Branching on symmetry in a 2-RDM bound: 8 electrons in 6 orbitals of 1,2,4-triazole with its N4–H8 bond stretched to 2.05 Å

1,2,4-triazole (C₂H₃N₃, SMILES c1nc[nH]n1, with its heavy atoms numbered from the left), with its N4–H8 bond stretched from 1.01 to 2.05 Å. Bond lengths in Å: C1–N2, C3–N4 1.35; N4–N5 1.34; C1–N5 1.31. We keep 8 electrons in 6 localized RHF/6-31G* orbitals, and freeze the other 28. Filled in the mean field: 1 = σ(N4–N5), 2 = sp(N5), 3 = π(C3–N4), 4 = π(C1–N5). Empty: 5 = π*(N2–C1–N5), 6 = σ*(N4–N5).

H = Σ h_pq E_pq + ½ Σ (pq|rs)(E_pq E_rs − δ_qr E_ps), where E_pq = a_p†a_q + b_p†b_q, and a and b annihilate up and down electrons. Our bounds are for this finite model, defined by these rounded integrals, with h_pq = h_qp, (pq|rs) = (qp|rs) = (rs|pq) and all others zero. Repulsion integrals under 10 were replaced by their mean field. All energies are in millihartree.
h11 = −4551, h22 = −3807, h33 = −3233, h44 = −3281, h55 = −2651, h66 = −3509, h12 = −142, h16 = 208, h26 = 148, h34 = −367, h35 = −20, h45 = −583
(11|11) = 792, (11|22) = 491, (11|33) = 510, (11|44) = 438, (11|55) = 394, (11|66) = 728, (22|22) = 756, (22|33) = 302, (22|44) = 477, (22|55) = 422, (22|66) = 547, (33|33) = 549, (33|44) = 311, (33|55) = 302, (33|66) = 494, (44|44) = 483, (44|55) = 451, (44|66) = 457, (55|55) = 477, (55|66) = 414, (66|66) = 736
(12|12) = 25, (13|13) = 36, (14|14) = 21, (15|15) = 11, (16|16) = 184, (24|24) = 40, (25|25) = 34, (26|26) = 44, (34|34) = 19, (35|35) = 30, (36|36) = 22, (45|45) = 120, (46|46) = 18, (56|56) = 17
(11|16) = 10, (11|26) = −54, (11|34) = 65, (11|35) = −18, (11|45) = 107, (22|12) = 24, (22|16) = −134, (22|26) = 10, (22|34) = 57, (22|35) = 38, (22|45) = 149, (33|16) = 103, (33|26) = −35, (33|34) = 21, (33|35) = −64, (33|45) = 33, (44|16) = −88, (44|34) = 30, (44|35) = 41, (44|45) = 55, (55|16) = −66, (55|34) = 12, (55|35) = 40, (66|16) = −19, (66|26) = −37, (66|34) = 62, (66|35) = −14, (66|45) = 122
(12|16) = −20, (12|26) = −24, (12|45) = 14, (13|14) = 20, (13|25) = 10, (13|36) = 21, (13|56) = −16, (14|15) = 12, (14|24) = 13, (14|25) = 13, (14|46) = −16, (14|56) = −17, (15|24) = 10, (15|25) = 10, (15|46) = −13, (15|56) = −11, (16|26) = −12, (16|34) = −13, (16|35) = −50, (16|45) = −51, (24|25) = 36, (24|56) = −10, (25|46) = −10, (25|56) = −11, (34|45) = 37, (46|56) = 15

We want a narrow window on the energy E of the lowest singlet. Does symmetry help more than further positivity conditions? The variational 2-RDM (two-electron reduced density matrix) lower bound, or bootstrap, is a semidefinite program. Its unknowns are the one- and two-body moments (expectation values), and it minimizes ⟨H⟩ under conditions that the true state meets. The moments that it finds, the minimizer, need not be those of any state. They can be taken real, and averaged over spin rotations and the changes of orbitals' signs that leave H unchanged. We start with the sum rules ⟨N⟩ = 8, ⟨E_pq N⟩ = 8⟨E_pq⟩ and ⟨S²⟩ = 0, and with ⟨O†O⟩ ≥ 0 for every O that removes two electrons (the P condition), adds two (Q) or moves one (G). Our plan from the start is to branch on a symmetry. In the first step we compare that with some cheap conditions, and then we set a target for the gap. At each later step we try further conditions, going on to larger ones, up to a limit, if none gains much. We shortlist them by their results, and from that list keep the cheapest that meets the target, or else the cheapest that gains at least nine tenths as much as the best.

For orbital 1, say, α1 = a1†a1, β1 = b1†b1, α1′ = 1 − α1, n1 = E11, m1 = 2 − n1, S1 is its spin, and z1, s1 and d1 project on zero, single and double occupation. A configuration lists the number of electrons in each orbital. The upper bound comes from a trial state, here the lowest singlet eigenvector, at −17374.104. Its main configurations, with their weights rounded down, are 222200 96.5%, 222020 1.9%, 022202 0.59%, 121211 0.25%, 122111 0.18%, 222110 0.08%. Numbers are computed in floating point unless they are called proved. Proved bounds are rounded outwards. Unproved energies and gains can be off by 1 in their last digit, as we round them so that they add up. Working uses the printed numbers, an expectation value given without working uses the unrounded moments, and a 0 may be a small number rounded.

Step 1. P, Q and G give −17375.887, which leaves a gap of 1.783. We show a few of the moments, rounded, in units of 10⁻⁴. We mostly pick ones that differ a lot from the trial state's, or that a test below depends on.
moment | meaning | trial state | minimizer
z2 | sp(N5) empty | 10 | 15
m1n5 | holes in σ(N4–N5) times electrons in π*(N2–C1–N5) | 53 | 90
m4n6 | holes in π(C1–N5) times electrons in σ*(N4–N5) | 32 | 72
n5n6 | electrons in π*(N2–C1–N5) times electrons in σ*(N4–N5) | 57 | 131
S2·S5 | spin correlation of sp(N5) and π*(N2–C1–N5) | −2 | −4
E61² | a pair from σ(N4–N5) to σ*(N4–N5) | −1554 | −1623
E51E64 | electrons from σ(N4–N5) to π*(N2–C1–N5) and from π(C1–N5) to σ*(N4–N5) | −47 | 231
Against the trial state, the minimizer changes the terms of H that move no electrons by +2.73. Among the others, it saves most on moving a pair from σ(N4–N5) to σ*(N4–N5) (−1.28), then two electrons from σ(N4–N5) and π(C1–N5) to π*(N2–C1–N5) and σ*(N4–N5) (−0.84), then a pair from sp(N5) to σ*(N4–N5) (−0.65).
With K = n5 + n6 electrons excited, ⟨K(K − 1)⟩/⟨K⟩ would be 1 for double excitations alone. It is 1.01 in the trial state and 1.21 in the minimizer, whose excitations come in larger bunches.

To find the numbered tests, we scan thousands of simple inequalities at the minimizer, and pick a few that it breaks, favouring short ones with a large estimated gain. For contrast, we sometimes add one that it meets.

(1) An odd number of electrons in π*(N2–C1–N5) leaves a net spin. With Y = n5 − 1 and T = 2 S2 + S5, Y + 2Tz is odd, so its square is at least 1, and averaging over rotations gives 3Y² + 4T² ≥ 3.
⟨Y²⟩ = ⟨1 − n5 + 2 d5⟩ = 10000 − 515 + 2(222) = 9929
⟨T²⟩ = ⟨3 s2 + ¾ s5 + 4 S2·S5⟩ = 3(4) + ¾(70) + 4(−4) = 48.5
⟨3Y² + 4T² − 3⟩ = 3(9929) + 4(48.5) − 30000 = −19, which is impossible. The trial state gives 48.

Erdahl's T1 condition is ⟨O†O + OO†⟩ ≥ 0 for any sum O of products of three annihilators. The three-body terms cancel. T2 is like T1, but for products of a creator followed by two annihilators. Braces limit O to some orbitals. Three sets in braces give the orbitals for each of O's three factors. Doublet or quartet limits O to that spin. We can ask that a few orbitals have a positive reduced density matrix, with only the electron numbers and spins that the other orbitals can complete. Its higher moments are new unknowns, shared with any other condition on those orbitals.
A condition's cost is its number of Lagrange multipliers: one for an equation or inequality, and r(r + 1)/2 for each spin block with r rows, which makes 2034 for P, Q and G. Its least eigenvalue is that of its matrix at the current minimizer, in the moments' units, with a row for each distinct product of operators. Its gain is the rise in the bound when we add it and solve again. A density matrix has a row for each allowed state. Higher moments are chosen to make the least eigenvalue as large as possible, even where kept conditions share them.
To search for good orbitals for a type of condition, we estimate the gains of many choices, solve with up to three of the most promising, and list the best. Other candidates may just take the orbitals of a numbered test. In all we solve with 14 conditions, and list 6.
condition | cost | least eigenvalue | gain
density matrix of {2,5} | 15 | −0.21 | 0.006
(1) for every choice of orbitals | 30 | – | 0.006
T1 on {1,2,6} | 37 | −3.7 | 0.057
T2 on {1,2} | 39 | −3.7 | 0.034
T2 on {5,6}†{6}{1,4} | 46 | −6.4 | 0.193
quartet T2 on {1,5,6}†{1,5,6}{4,5,6} | 171 | −8.5 | 0.307

Now consider symmetry. Every term of H changes the number of electrons in {1,2,6} by an even amount, so an eigenstate can be taken to have a definite parity there, which is that of the number of singly occupied orbitals.
{1,2,6} is even in the trial state, which requires four inequalities. The minimizer does worst on −s1 + s2 + s6 ≥ 0, with ⟨−s1 + s2 + s6⟩ = −50 + 4 + 38 = −8, which shows that it mixes in the other parity.

We can add the density matrix of such a set with both parities, or branch: solve once with only its even states and once with only its odd ones, and take the lower of the two bounds.
orbitals | both parities | even | odd | gain
{1,2,6} | −17375.690 | −17375.618 | −16948.125 | 0.269
As planned, we branch on {1,2,6}, which gains less than the best of the conditions above, even though we put a low cap on their cost. The density matrix with both parities already gives 0.197 of that gain. Adding all of T1 instead would gain 0.723 at a cost of 2695. The odd branch is already above the trial state, so only the even one needs more work, and its gap is 1.514. We set a target of 0.2. From now on, a density matrix keeps only the states that can occur in that branch.

Step 2. The unit is now 10⁻⁵.
moment | meaning | trial state | minimizer
d6 | σ*(N4–N5) doubly occupied | 726 | 840
m1n6 | holes in σ(N4–N5) times electrons in σ*(N4–N5) | 2970 | 3238
m4n6 | holes in π(C1–N5) times electrons in σ*(N4–N5) | 323 | 747
n5n6 | electrons in π*(N2–C1–N5) times electrons in σ*(N4–N5) | 567 | 1319
E61² | a pair from σ(N4–N5) to σ*(N4–N5) | −15536 | −16289
⟨K(K − 1)⟩/⟨K⟩ is 1.22, against 1.01 in the trial state.

The negative eigenvalues of the whole T1 matrix, over spin orbitals, add up to −1143 in those units, with most weight on products of the orbitals 455 (12%), 355 (12%), 146 (10%) and 255 (8%). Those of T2 add up to −11645, led by 5†16 (6%), 4†45 (4%), 6†16 (4%) and 4†46 (4%).

(2) X = m1 + m2 − n6, or 4 less the electrons in σ(N4–N5), sp(N5) and σ*(N4–N5), takes integer values, so X² ≥ X.
⟨X⟩ = ⟨m1 + m2 − n6⟩ = 1804 + 344 − 2055 = 93
⟨X²⟩ = ⟨m1 + m2 + n6 + 2 z1 + 2 z2 + 2 d6 + 2 m1m2 − 2 m1n6 − 2 m2n6⟩ = 1804 + 344 + 2055 + 2(683) + 2(134) + 2(840) + 2(148) − 2(3238) − 2(577) = 183
⟨½X(X − 1)⟩ = ½(183) − ½(93) = 45, so it holds. The trial state gives 107.

(3) This tests the amplitude for moving two electrons from σ(N4–N5) and π*(N2–C1–N5) to π(C1–N5) and σ*(N4–N5) with the T2 operators u = b6†a1a6, v = b5†a4a6 and w = b6†a4a5, writing (u,v) for ⟨u†v + vu†⟩.
(u,u) = ⟨α1α6β6′ + α1′α6′β6⟩ = ⟨½ n6 − d6 + ⅔ S1·S6⟩ = ½(2055) − 840 + ⅔(−275) ≈ 4.2
(v,v) = ⟨α4β5′α6 + α4′β5α6′⟩ = ⟨½ n6 + ¼ m4n5 − ¼ m4n6 − ¼ n5n6 + ⅓ S4·S5 + ⅓ S4·S6 + ⅓ S5·S6⟩ = ½(2055) + ¼(8640) − ¼(747) − ¼(1319) + ⅓(−162) + ⅓(59) + ⅓(−58) ≈ 2617
(w,w) = ⟨α4α5β6′ + α4′α5′β6⟩ = ⟨½ n5 − ¼ m4n5 + ¼ m4n6 − ¼ n5n6 + ⅓ S4·S5 + ⅓ S4·S6 + ⅓ S5·S6⟩ = ½(5101) − ¼(8640) + ¼(747) − ¼(1319) + ⅓(−162) + ⅓(59) + ⅓(−58) ≈ 194
(u,v) = ⟨−a4†b6†b5a1⟩ = ⟨−⅓ E41E65 − ⅙ E61E45⟩ = −⅓(1900) − ⅙(−1554) ≈ −374
(u,w) = ⟨a1†a6†a5a4⟩ = ⟨⅙ E14E65 − ⅙ E64E15⟩ = ⅙(79) − ⅙(73) = 1
(v,w) = ⟨−a6†b6†b5a5⟩ = ⟨−½ E65²⟩ = −½(594) = −297
For O = 9u + v + w, (O,O) = 81(4.2) + 2617 + 194 + 18(−374) + 18(1) + 2(−297) ≈ −4157, which is impossible. The trial state gives 1866. Mixing in 4157/6023 ≈ 69% of the trial state would repair it, so alone it can close at most that much of the gap.

(4) An odd number of electrons in σ(N4–N5), sp(N5), π(C3–N4) and σ*(N4–N5) leaves a net spin. With Y = m1 + m2 + m3 − n6 − 1 and T = S1 + S2 − S3 + S6, Y + 2Tz is odd, so 3Y² + 4T² ≥ 3.
⟨Y²⟩ = ⟨1 − m1 − m2 − m3 + 3 n6 + 2 z1 + 2 z2 + 2 z3 + 2 d6 + 2 m1m2 + 2 m1m3 − 2 m1n6 + 2 m2m3 − 2 m2n6 − 2 m3n6⟩ = 100000 − 1804 − 344 − 575 + 3(2055) + 2(683) + 2(134) + 2(107) + 2(840) + 2(148) + 2(272) − 2(3238) + 2(144) − 2(577) − 2(493) = 99482
⟨T²⟩ = ⟨¾ s1 + ¾ s2 + ¾ s3 + ¾ s6 + 2 S1·S2 − 2 S1·S3 + 2 S1·S6 − 2 S2·S3 + 2 S2·S6 − 2 S3·S6⟩ = ¾(437) + ¾(75) + ¾(360) + ¾(375) + 2(−15) − 2(16) + 2(−275) − 2(16) + 2(−5) − 2(−2) ≈ 285
⟨3Y² + 4T² − 3⟩ = 3(99482) + 4(285) − 300000 = −414, which is impossible. The trial state gives 637. So alone it can close at most 414/1051 ≈ 39% of the gap.

We solve with 16 conditions, and list 8.
condition | cost | least eigenvalue | gain
(3) alone | 1 | – | 0.246
(4) alone | 1 | – | 0.015
(3) with any coefficients | 6 | −56 | 0.252
density matrix of {2,5} | 15 | −0.77 | 0.001
T1 on {3,4,5} | 37 | −6.0 | 0.001
quartet T2 on {3,4,5} | 45 | −26 | 0.068
quartet T1 on {1,2,3,4,5} | 55 | 58 | 0.000
quartet T2 on {1,5,6}†{1,5,6}{4,5,6} | 171 | −67 | 0.287
We keep quartet T2 on {1,5,6}†{1,5,6}{4,5,6}, and the gap falls to 1.227.

Step 3.
moment | meaning | trial state | minimizer
m1n6 | holes in σ(N4–N5) times electrons in σ*(N4–N5) | 2970 | 3132
m4n6 | holes in π(C1–N5) times electrons in σ*(N4–N5) | 323 | 618
n5n6 | electrons in π*(N2–C1–N5) times electrons in σ*(N4–N5) | 567 | 1121
E54² | a pair from π(C1–N5) to π*(N2–C1–N5) | −27648 | −28020
E61² | a pair from σ(N4–N5) to σ*(N4–N5) | −15536 | −16012

The negative eigenvalues of T1 add up to −738, led by 355 (15%), 455 (14%), 255 (11%) and 456 (8%). Those of T2 add up to −8074, led by 5†16 (5%), 4†45 (4%), 4†46 (4%) and 4†14 (2%).

(5) This tests the amplitude for moving an electron from σ(N4–N5) to sp(N5) with the T2 operators u = b5†a1a6, v = b3†a1a6, w = b5†a2a6 and x = b6†a1a5.
(u,u) = ⟨α1β5′α6 + α1′β5α6′⟩ = ⟨½ n6 + ¼ m1n5 − ¼ m1n6 − ¼ n5n6 + ⅓ S1·S5 + ⅓ S1·S6 + ⅓ S5·S6⟩ = 36
(v,v) = ⟨α1β3′α6 + α1′β3α6′⟩ = ⟨½ m1 − ¼ m1m3 − ¼ m1n6 + ¼ m3n6 + ⅓ S1·S3 + ⅓ S1·S6 + ⅓ S3·S6⟩ = 53
(w,w) = ⟨α2β5′α6 + α2′β5α6′⟩ = ⟨½ n6 + ¼ m2n5 − ¼ m2n6 − ¼ n5n6 + ⅓ S2·S5 + ⅓ S2·S6 + ⅓ S5·S6⟩ = 664
(x,x) = ⟨α1α5β6′ + α1′α5′β6⟩ = ⟨½ n5 − ¼ m1n5 + ¼ m1n6 − ¼ n5n6 + ⅓ S1·S5 + ⅓ S1·S6 + ⅓ S5·S6⟩ = 2746
(u,v) = ⟨b5†b3α1′ − b5†b3α6⟩ = ⟨⅓ E53m1 − ⅓ E53n6 − ⅙ E51E13 − ⅙ E63E56⟩ = −42
(u,w) = ⟨−a2†a1β5 + a2†a1α6⟩ = ⟨−⅓ E21n5 + ⅙ E21n6 − ⅙ E51E25 − ⅙ E61E26⟩ = 171
(u,x) = ⟨−a6†b6†b5a5⟩ = ⟨−½ E65²⟩ = −215
(v,w) = ⟨−a1†b5†b3a2⟩ = ⟨−⅓ E12E53 − ⅙ E52E13⟩ = 30
(v,x) = ⟨−a6†b6†b3a5⟩ = ⟨−½ E63E65⟩ = 28
(w,x) = 0
For O = 13u + 6v − 3w + x, (O,O) = 169(36) + 36(53) + 9(664) + 2746 + 156(−42) − 78(171) + 26(−215) − 36(30) + 12(28) − 6(0) = −9510, which is impossible. The trial state gives 9773. So alone it can close at most 9510/19283 ≈ 49% of the gap.

We solve with 26 conditions, and list 12.
condition | cost | least eigenvalue | gain
(5) alone | 1 | – | 0.071
(3) with any coefficients | 6 | 0.99 | 0.000
(5) with any coefficients | 10 | −45 | 0.074
T1 on {1,2,3} | 37 | 98660 | 0.000
T2 on {1,2} | 39 | 26 | 0.000
density matrix of {3,4,5} | 49 | −23 | 0.159
quartet T1 on {1,2,3,4,5} | 55 | 59 | 0.000
T1 on {1,2}{5,6}{1,2,4} | 157 | −22 | 0.012
density matrix of {2,3,4,5} | 159 | −14 | 0.279
T1 on {2,3,4,5} | 220 | −41 | 0.063
T1 on {1,2,6}{1,2,6}{3,4,5} | 423 | −29 | 0.032
quartet T2 on {1,2,3,5,6}†{1,5,6}{4,5,6} | 465 | −25 | 0.125
The last addition has cut the gain of (3) with any coefficients from 0.252 to 0.000. We keep the density matrix of {2,3,4,5}, and the gap falls to 0.948.

Step 4. The unit is now 10⁻⁴.
moment | meaning | trial state | minimizer
z1 | σ(N4–N5) empty | 62 | 66
m1n5 | holes in σ(N4–N5) times electrons in π*(N2–C1–N5) | 53 | 79
n5n6 | electrons in π*(N2–C1–N5) times electrons in σ*(N4–N5) | 57 | 96
E61² | a pair from σ(N4–N5) to σ*(N4–N5) | −1554 | −1601
E21n6 | an electron from σ(N4–N5) to sp(N5), times electrons in σ*(N4–N5) | 56 | 61
Against the trial state, the minimizer changes the terms of H that move no electrons by +1.84. Among the others, it saves most on moving a pair from σ(N4–N5) to σ*(N4–N5) (−0.87), then two electrons from σ(N4–N5) and π(C1–N5) to π*(N2–C1–N5) and σ*(N4–N5) (−0.35), then a pair from π(C1–N5) to π*(N2–C1–N5) (−0.33).

The negative eigenvalues of T1 add up to −41, led by 166 (14%), 456 (12%), 156 (10%) and 266 (10%). Those of T2 add up to −639, led by 5†16 (4%), 4†45 (4%), 4†46 (3%) and 1†45 (3%).

(6) This tests the amplitude for moving two electrons from σ(N4–N5) and π*(N2–C1–N5) to π(C1–N5) and σ*(N4–N5) with the T2 operators u = b1†a1a6, v = b2†a1a6 and w = b4†a1a5.
(u,u) = ⟨α1β1′α6 + α1′β1α6′⟩ = ⟨½ m1 − z1 + ⅔ S1·S6⟩ = ½(178) − 66 + ⅔(−30) = 3
(v,v) = ⟨α1β2′α6 + α1′β2α6′⟩ = ⟨½ m1 − ¼ m1m2 − ¼ m1n6 + ¼ m2n6 + ⅓ S1·S2 + ⅓ S1·S6 + ⅓ S2·S6⟩ = ½(178) − ¼(13) − ¼(313) + ¼(50) + ⅓(−3) + ⅓(−30) + ⅓(−1) ≈ 8.7
(w,w) = ⟨α1β4′α5 + α1′β4α5′⟩ = ⟨½ m1 − ¼ m1m4 − ¼ m1n5 + ¼ m4n5 + ⅓ S1·S4 + ⅓ S1·S5 + ⅓ S4·S5⟩ = ½(178) − ¼(42) − ¼(79) + ¼(850) + ⅓(−6) + ⅓(5) + ⅓(−17) ≈ 265
(u,v) = ⟨b2†b1α1′ − b2†b1α6⟩ = ⟨½ E21m1 − ⅓ E21n6 − ⅙ E61E26⟩ = ½(20) − ⅓(61) − ⅙(−44) = −3
(u,w) = ⟨−a6†b4†b1a5⟩ = ⟨−⅓ E41E65 − ⅙ E61E45⟩ = −⅓(158) − ⅙(−157) = −26.5
(v,w) = ⟨−a6†b4†b2a5⟩ = ⟨−⅓ E42E65 − ⅙ E62E45⟩ = −⅓(23) − ⅙(41) = −14.5
For O = 9u + 4v + w, (O,O) = 81(3) + 16(8.7) + 265 + 72(−3) + 18(−26.5) + 8(−14.5) ≈ −162, which is impossible. The trial state gives 65. So alone it can close at most 162/227 ≈ 71% of the gap.

A triangle inequality says that the probabilities of an occupation pattern on three spin orbitals and of its opposite have a nonnegative sum.
We solve with 16 conditions, and list 9.
condition | cost | least eigenvalue | gain
(6) alone | 1 | – | 0.057
T1 on {1,2,3} | 37 | 9869 | 0.000
density matrix of {3,4,5} | 49 | 0 | 0.000
T2 on {1,2,4}†{1}{5,6} | 99 | −1.8 | 0.058
quartet T1 | 210 | 1.2 | 0.000
density matrix of {1,4,5,6} | 364 | −0.44 | 0.289
T2 on {1,2,4} | 423 | −0.01 | 0.000
all triangle inequalities | 440 | 1.7 | 0.000
T1 on {1,3}{1,2,6}{2,3,5,6} | 480 | −1.0 | 0.019
We keep the density matrix of {1,4,5,6}, and the gap falls to 0.659.

Step 5.
moment | meaning | trial state | minimizer
z2 | sp(N5) empty | 10 | 12
m2n6 | holes in sp(N5) times electrons in σ*(N4–N5) | 33 | 46
n5n6 | electrons in π*(N2–C1–N5) times electrons in σ*(N4–N5) | 57 | 79
E61² | a pair from σ(N4–N5) to σ*(N4–N5) | −1554 | −1586
E64E42 | electrons from π(C1–N5) to σ*(N4–N5) and from sp(N5) to π(C1–N5) | 4 | −8

The negative eigenvalues of T1 add up to −18, led by 456 (18%), 266 (18%), 255 (12%) and 166 (10%). Those of T2 add up to −388, led by 2†25 (3%), 4†46 (3%), 4†25 (3%) and 2†24 (3%).

(7) This tests the amplitude for moving an electron from σ(N4–N5) to sp(N5) with the T2 operators u = b2†a2a6, v = b1†a2a6, w = b4†a2a4 and x = b4†a2a5.
(u,u) = ⟨α2β2′α6 + α2′β2α6′⟩ = ⟨½ m2 − z2 + ⅔ S2·S6⟩ = 2
(v,v) = ⟨β1′α2α6 + β1α2′α6′⟩ = ⟨½ m2 − ¼ m1m2 + ¼ m1n6 − ¼ m2n6 + ⅓ S1·S2 + ⅓ S1·S6 + ⅓ S2·S6⟩ = 67
(w,w) = ⟨α2α4β4′ + α2′α4′β4⟩ = ⟨½ m4 − z4 + ⅔ S2·S4⟩ = 19
(x,x) = ⟨α2β4′α5 + α2′β4α5′⟩ = ⟨½ m2 − ¼ m2m4 − ¼ m2n5 + ¼ m4n5 + ⅓ S2·S4 + ⅓ S2·S5 + ⅓ S4·S5⟩ = 210
(u,v) = ⟨b2†b1α2′ − b2†b1α6⟩ = ⟨½ m2E21 − ⅓ E21n6 − ⅙ E61E26⟩ = −10
(u,w) = ⟨−a6†b4†b2a4⟩ = ⟨⅙ E62m4 − ⅓ E64E42⟩ = 1
(u,x) = ⟨−a6†b4†b2a5⟩ = ⟨−⅓ E42E65 − ⅙ E62E45⟩ = −13
(v,w) = ⟨−a6†b4†b1a4⟩ = ⟨⅙ E61m4 − ⅓ E64E41⟩ = −3
(v,x) = ⟨−a6†b4†b1a5⟩ = ⟨−⅓ E41E65 − ⅙ E61E45⟩ = −25
(w,x) = ⟨−a5†a4α2′ + a5†a4β4′⟩ = ⟨½ E54m4 − ⅙ E54m2 − ⅙ E52E24⟩ = 31
For O = 11u + 2v − 2w + x, (O,O) = 121(2) + 4(67) + 4(19) + 210 + 44(−10) − 44(1) + 22(−13) − 8(−3) + 4(−25) − 4(31) = −174, which is impossible. The trial state gives 112. So alone it can close at most 174/286 ≈ 61% of the gap.

We solve with 12 conditions, and list 7.
condition | cost | least eigenvalue | gain
(7) alone | 1 | – | 0.026
T2 on {1,2} | 39 | 0.59 | 0.000
quartet T2 on {1,2,5} | 45 | −0.15 | 0.001
T2 on {1,2,4}†{1}{5,6} | 99 | 0.17 | 0.000
quartet T1 | 210 | 1.6 | 0.000
density matrix of {2,4,5,6} | 364 | −0.32 | 0.264
all triangle inequalities | 440 | 0.97 | 0.000
We keep the density matrix of {2,4,5,6}, and the gap falls to 0.395.

Step 6.
moment | meaning | trial state | minimizer
n6 | electrons in σ*(N4–N5) | 193 | 199
m3n5 | holes in π(C3–N4) times electrons in π*(N2–C1–N5) | 61 | 71
n5n6 | electrons in π*(N2–C1–N5) times electrons in σ*(N4–N5) | 57 | 66
E53² | a pair from π(C3–N4) to π*(N2–C1–N5) | −406 | −462
E61² | a pair from σ(N4–N5) to σ*(N4–N5) | −1554 | −1582

The negative eigenvalues of T1 add up to −8, led by 166 (23%), 156 (17%), 366 (13%) and 355 (11%). Those of T2 add up to −160, led by 4†25 (3%), 2†25 (3%), 2†24 (3%) and 4†16 (3%).

We solve with 27 conditions, and list 12. From a long list like this one we also drop some at random, but never the best of all.
condition | cost | least eigenvalue | gain
(7) alone | 1 | – | 0.000
quartet T2 on {1,2,3} | 45 | 1.2 | 0.000
density matrix of {1,2,5,6} | 159 | −0.23 | 0.104
T2 on {1,2,3} | 423 | 0.85 | 0.000
all triangle inequalities | 440 | 1.3 | 0.000
T1 on {1,6}{2,6}{1,2,3,4,5} | 490 | −0.27 | 0.001
T1 on {1,2,6}{1,2,6}{2,3,4,5,6} | 685 | −0.52 | 0.003
quartet T2 on {3,4,5}†{1,3,4,5,6}{2,3,4,5,6} | 1035 | −1.1 | 0.050
quartet T2 on {1,2,4,5,6} | 1275 | −1.4 | 0.032
all of T1 | 2695 | −1.6 | 0.052
quartet T2 on {1,2,3,4,5}†{1,3,4,5,6}{2,3,4,5,6} | 2850 | −2.0 | 0.125
quartet T2 | 4095 | −2.1 | 0.158
We keep quartet T2, and the gap falls to 0.237.

We stop here, at our limit of six steps.

T2′ extends T2 by letting each of its two squares add its own single annihilators, on any of the same orbitals, to O.
The bound falls short of the target. Without branching, the same additions and the density matrix of {1,2,6} with both parities would leave 0.265. For comparison, the even branch would leave 0.970 with all of T1 at a cost of 2695, or 0.037 with all of T2′ at a cost of 30201.

For the conditions that we kept, the Lagrange multipliers write H as a constant plus terms with nonnegative expectation values (a sum-of-squares certificate, too long to print). Rounding them and the trial state, checking in exact arithmetic and rounding the result outwards proves that the odd branch is at least −16948.125, and that −17374.342 ≤ E ≤ −17374.103.
Evaluating the certificate in the trial state shows where the remaining gap is, rounded so as to add up: 0.003 in P, 0.017 in Q, 0.152 in G, 0.005 in the density matrix of {1,2,6}, 0.003 in the density matrix of {2,3,4,5}, 0.006 in the density matrix of {1,4,5,6}, 0.003 in the density matrix of {2,4,5,6} and 0.048 in quartet T2. The other condition has under 0.001.